Dicke model of 2 qubits with a diamagnetic term

N = 2 qubits with Pauli matrices X, Y, Z couple to an untruncated mode through q = a + a† and y = ΣXᵢ/√N. In units of a's quantum,
H = a†a + 0.125ΣZᵢ + 0.25q² + 0.3qy.
Enclose the ground energy E over all spin sectors, and ⟨q²⟩.

Bounds and percentage ranges are rounded outwards (lower ends down, upper ends up), and product states' energies are rounded up. Gaps and percentage errors come from the printed numbers.

With |A|² = A†A, a†a = |a − a†|²/4 + q²/4 − 1/2, so the commuting coordinates x = (q, y) have the potential xᵀKx/4, with K = [2, 0.6; 0.6, 0]. The qubits' splitting is Δ = 0.25. If their total spin were an oscillator (Holstein–Primakoff), the squared frequencies would be the eigenvalues of diag(1, 0.25)(K + diag(0, 0.25)), so z² − 2.0625z + 0.035 = 0 and z ≈ 0.0171, 2.05. The unrounded roots estimate E as (Σ√z − 1.25)/2 − 0.25 ≈ −0.09451. A product state with ⟨X⟩ = 0, and each mode in its best Gaussian state, gives E ≤ −0.04289. Ritz's method on 243 permutation-symmetric states about it gives E ≤ −0.08518, a gain of C ≈ 0.0423.

From below, subtract |A|²/4 for one operator A on each mode and each qubit, as if the ground state were a Gaussian in x.
For a: A = (a − a†) + 1.4q + 0.37y. Its commutator leaves (1.4 − 1)/2 = 0.2.
For a qubit: A = −icY + 0.58(X − y/√2) + (0.18q + 0.44y)/√2. Its own X has the weight 0.58 + (0.44 − 0.58)/2 = 0.51, so c = 0.25/0.51 ≈ 0.49020 makes the commutator supply 0.125Z. In the sum over the group, Σ(X − y/√N)² = N − y² and its cross terms cancel, so the group costs 2(c² + 0.58²)/4 ≤ 0.28835.
Let W's rows be the linear forms in x that end each A. What is left of K is
K + diag(0, 0.58²) − WᵀW = [0.0076, 0.0028; 0.0028, 0.0059].
That is positive semidefinite, with the nonzero pivots 0.0076, 0.0049, so E ≥ 0.2 − 0.28835 = −0.08835.

With more digits, and with parts of W left out:
restriction | lower bound | gap/C | time
no x in the mode's A (adiabatic) | −0.751 | 16 | 10 ms
W diagonal | −0.339 | 6.0 | 8 ms
no q in the qubits' A | −0.0920 | 0.16 | 9 ms
no y in the mode's A | −0.247 | 3.8 | 8 ms
no restriction | −0.08552 | 0.0080 | 8 ms
The oscillator estimate is too low by 21% to 23% of C.

Re-optimized squares give H + 0.05q² ≥ −0.04698 and H − 0.05q² ≥ −0.12679. Subtracting E ≤ −0.08518 and dividing shows 0.764 ≤ ⟨q²⟩ ≤ 0.8322 in the ground state, where a's vacuum has 1.

With one thing changed, and C taken afresh in each row:
change | product state's ⟨X⟩ | its energy | oscillator estimate | E | gap/C
mode–qubit couplings × 0.25 | 0 | −0.0428932 | −0.0453143 | [−0.0452994, −0.0452987] | 2.9e-4
× 0.5 | 0 | −0.042893 | −0.052988 | [−0.052714, −0.052702] | 0.0012
× 0.75 | 0 | −0.042893 | −0.067545 | [−0.065752, −0.065675] | 0.0034
× 1.5 | 0.787 | −0.0725 | unstable | [−0.1522, −0.1495] | 0.035
× 2 | 0.938 | −0.1962 | unstable | [−0.2678, −0.2591] | 0.14
each N × 4 | 0 | −0.79289 | −0.84451 | [−0.84108, −0.84072] | 0.0075
each N × 20 | 0 | −4.79289 | −4.84451 | [−4.84368, −4.84352] | 0.0032